Bounds on the pair-binding energy of a 12-site piece of the triangular lattice in the attractive Hubbard model

The sites, with one orbital each, lie on a triangular grid:

 1   2   3   4   5
   6       7       8
         9  10  11
          12

The 16 nearest-neighbour bonds are 1–2–3–4–5, 9–10–11, 1–6, 2–6, 3–7, 4–7, 5–8, 7–9, 7–10, 8–11, 9–12 and 10–12. The Hamiltonian is H = −t Σ hᵢⱼ + Σ εᵢnᵢ + U Σ nᵢ↑nᵢ↓, where hᵢⱼ = Σσ (c†ᵢσ cⱼσ + h.c.) hops along a bond. Here t = 1 and U = −8, so energies are in units of t. The site energy εᵢ is 2 on sites 1 and 6, and 0 elsewhere.

E(N) is the lowest energy of this finite lattice model with N electrons and any spin. We bound Δ = E(8) + E(6) − 2E(7).

Bounds are rounded outwards (lower ones down, upper ones up). Differences and percentages come from the printed numbers.

The one-electron levels are −3.0156, −1.9400, −1.4883, −1.0158, −0.2157, 0.6019, 0.7654, 1.4021, 1.5233, 2.1157, 2.2670 and 3, so seven free electrons leave an open shell, with one in the orbital at −1.0158. Site by site, the frontier orbital is (0.31, 0.63, 0.01, −0.36, −0.12, 0.31, −0.26, 0.23, −0.05, 0.13, 0.36, 0.08) at −1.0158.

energy | N = 6 | N = 7 | N = 8 | second difference
free electrons | −12.8878 | −13.9036 | −14.9194 | 0.0000
least interaction energy | −24 | −24 | −32 | −8
best determinant found (upper bounds) | −26.623 | −28.737 | −35.106 | −4.255
Lanczos vector (upper bounds) | −27.747 | −29.986 | −36.298 | −4.073

The Lanczos vectors have spins 0, 1/2 and 0. To prove Δ < 0, a lower bound on E(7) must exceed the mean of its neighbours' upper bounds, −32.0225. For each N we minimize ⟨H⟩ over moments for which ⟨A†B⟩ is a positive semidefinite matrix and ⟨A†(Σnᵢ − N)⟩ = 0, averaging over the symmetry (1↔6), and verify the dual solution in interval arithmetic. For N = 7 every multiplet has a member with total Sᶻ = ½, so that is fixed too. Rung 0 draws A and B from 1, cᵢσ, nᵢ, nᵢ↑nᵢ↓, cᵢ↑cᵢ↓ and the spins Sᵢ, and each later rung adds a family, all together with adjoints, spin-rotated images and i ↔ j.

rung | added | most moments | seconds | E(6) ≥ | E(7) ≥ | E(8) ≥ | Δ ≥ | Δ ≤
0 | – | 758 | 0.7 | −36.888 | −37.904 | −46.920 | −23.836 | 11.763
1 | nᵢ↓cᵢ↑ on the 12 sites | 1092 | 1.1 | −28.610 | −31.709 | −37.312 | −5.950 | −0.627
2 | c†ⱼ↓cᵢ↑cᵢ↓ on the 16 bonds | 2833 | 12 | −28.410 | −31.227 | −37.097 | −5.535 | −1.591

Rung 1 is the first to prove Δ < 0, so no chemical potential makes N = 7 the ground state. Moving one electron between two separate copies that hold 7 each lowers their total energy by 1.591 to 5.535. The last brackets on the three energies are 0.663, 1.241 and 0.799 wide, which makes that on Δ 3.944 wide, or 97% of the trial states' |Δ|.

Rung 2 gives these bounds when it is told less about the sector. With only the mean number fixed, it admits an equal mixture of 6 and 8 electrons, so no list of operators could prove Δ < 0.

rung 2 with | E(6) ≥ | E(7) ≥ | E(8) ≥ | Δ ≥ | Δ ≤
no condition on Sᶻ | −28.410 | −32.793 | −37.097 | −5.535 | 1.541
only ⟨Σnᵢ⟩ = N | −28.412 | −32.794 | −37.099 | −5.539 | 1.543

These are some of the last rung's uncertified moments, with the symmetry-averaged trial states' in brackets.

moment | N = 6 | N = 7 | N = 8
⟨n₁⟩ | 0.016 (0.007) | 0.035 (0.036) | 0.024 (0.031)
⟨n₂⟩ | 0.702 (0.447) | 1.038 (1.553) | 1.156 (1.748)
⟨n₃⟩ | 0.658 (0.824) | 0.645 (0.569) | 0.731 (0.493)
⟨n₄⟩ | 0.684 (0.612) | 0.688 (0.443) | 0.843 (1.048)
⟨n₅⟩ | 0.518 (0.579) | 0.702 (0.712) | 0.775 (0.484)
⟨n₇⟩ | 0.693 (0.491) | 0.709 (0.772) | 0.788 (0.618)
⟨n₈⟩ | 0.540 (0.920) | 0.701 (1.020) | 0.864 (1.122)
Σ⟨nᵢ↑nᵢ↓⟩ | 2.534 (2.559) | 2.677 (2.636) | 3.487 (3.498)

Around other electron numbers, rung 2 gives:

N | E(N) ≥ | E(N) ≤ | Δ ≥ | trial Δ | Δ ≤
3 | −13.231 | −12.476 | – | – | –
4 | −19.431 | −18.994 | 2.267 | 4.242 | 5.116
5 | −22.490 | −21.270 | −5.301 | −4.201 | −1.761
6 | −28.410 | −27.747 | 1.777 | 4.238 | 5.564
7 | −31.227 | −29.986 | −5.535 | −4.073 | −1.591
8 | −37.097 | −36.298 | 1.816 | 4.279 | 5.877
9 | −39.553 | −38.331 | −5.823 | −4.056 | −1.612
10 | −45.388 | −44.420 | 1.811 | 4.338 | 6.274
11 | −47.476 | −46.171 | – | – | –